Eight impenetrable particles of unequal masses

Point particles of masses 2, 2, 3, 2, 4, 2, 4 and 4 keep that order in a hard box of length 1. H = −Σ(1/mᵢ)∂ᵢ², and ψ vanishes at every contact, so this is a billiard in an 8-simplex. Bound its ground energy E, in units of π².

Bounds are rounded outwards (lower ones down, upper ones up). Percentages come from the printed bounds.

Equal masses m are free fermions with E = 204/m, and adding mass lowers E, so 51 ≤ E ≤ 102.

Let s₀, …, s₈ be the gaps. Their product φ is positive, and its local energy Hφ/φ, whose minimum is a lower bound (Barta), is 1/(s₀s₁) + 1/(s₁s₂) + 2/(3s₂s₃) + 1/(s₃s₄) + 1/(2s₄s₅) + 1/(s₅s₆) + 1/(2s₆s₇) + 1/(2s₇s₈). Apply AM–GM with the weights (8, 6, 5, 7, 4, 7, 4, 7)/48. The resulting monomial is least at s = (8, 14, 11, 12, 11, 11, 11, 11, 7)/96, so π²E ≥ 8×48³/(7⁷·8⁸·11⁵⁵·12¹⁸·14²⁸·15⁵·16¹⁶·28⁷)^(1/48), or E ≥ 47.56.

Dropping the kinetic energy of every (k + 1)-th particle turns it into a wall that may stand anywhere. A block between walls costs e/length², and by Hölder the blocks together cost at least (Σ∛e)³. Unequal blocks are triangles and tetrahedra, certified by finite elements. Their e and all cube roots are rounded down.

k | frozen particles | blocks' masses and e | cost
1 | 1, 3, 5, 7 | (2) 1/2; (2) 1/2; (2) 1/2; (4) 1/4 | (0.793 + 0.793 + 0.793 + 0.629)³ ≥ 27.21
1 | 2, 4, 6, 8 | (2) 1/2; (3) 1/3; (4) 1/4; (4) 1/4 | (0.793 + 0.693 + 0.629 + 0.629)³ ≥ 20.66
2 | 1, 4, 7 | (2, 3) 2.062; (4, 2) 1.821; (4) 1/4 | (1.272 + 1.221 + 0.629)³ ≥ 30.42
2 | 2, 5, 8 | (2) 1/2; (3, 2) 2.062; (2, 4) 1.821 | (0.793 + 1.272 + 1.221)³ ≥ 35.48
2 | 3, 6 | (2, 2) 5/2; (2, 4) 1.821; (4, 4) 5/4 | (1.357 + 1.221 + 1.077)³ ≥ 48.82
3 | 1, 5 | (2, 3, 2) 6.265; (2, 4, 4) 4.581 | (1.843 + 1.660)³ ≥ 42.98
3 | 2, 6 | (2) 1/2; (3, 2, 4) 4.873; (4, 4) 5/4 | (0.793 + 1.695 + 1.077)³ ≥ 45.30
3 | 3, 7 | (2, 2) 5/2; (2, 4, 2) 5.861; (4) 1/4 | (1.357 + 1.802 + 0.629)³ ≥ 54.35
3 | 4, 8 | (2, 2, 3) 6.125; (4, 2, 4) 4.446 | (1.829 + 1.644)³ ≥ 41.89

Each particle moves in k of its k + 1 rows, so E ≥ 27.21 + 20.66 ≥ 47.87, E ≥ (30.42 + 35.48 + 48.82)/2 ≥ 57.36 and E ≥ (42.98 + 45.30 + 54.35 + 41.89)/3 ≥ 61.50. From above, try Πsᵃ, with a power a for each gap.

gap | adjacent Σ1/m | a | Σ(1/m)/(2a − 1) | mean s
s₀ | 1/2 | 5/4 | 1/3 | 3.5/34 = 0.103
s₁ | 1/2 + 1/2 = 1 | 3/2 | 1/2 | 4/34 = 0.118
s₂ | 1/2 + 1/3 = 5/6 | 3/2 | 5/12 | 4/34 = 0.118
s₃ | 1/3 + 1/2 = 5/6 | 3/2 | 5/12 | 4/34 = 0.118
s₄ | 1/2 + 1/4 = 3/4 | 3/2 | 3/8 | 4/34 = 0.118
s₅ | 1/4 + 1/2 = 3/4 | 3/2 | 3/8 | 4/34 = 0.118
s₆ | 1/2 + 1/4 = 3/4 | 3/2 | 3/8 | 4/34 = 0.118
s₇ | 1/4 + 1/4 = 1/2 | 5/4 | 1/3 | 3.5/34 = 0.103
s₈ | 1/4 | 1 | 1/4 | 3/34 = 0.088

With Σ(2a + 1) = 34 and the fourth column's sum, Dirichlet's integral gives π²E ≤ 33×32×(27/8)/4. A polynomial factor improves on it:

degree | terms | E ≤ | excess over 61.50 | time
0 | 1 | 90.28 | 47% | 7 ms
1 | 9 | 89.76 | 46% | 9 ms
2 | 45 | 82.82 | 35% | 10 ms
3 | 165 | 81.20 | 32% | 60 ms

So 61.50 ≤ E ≤ 81.20, where the lower bound is that of k = 3. The last trial state has the mean gaps (0.101, 0.127, 0.122, 0.121, 0.117, 0.116, 0.115, 0.100, 0.081).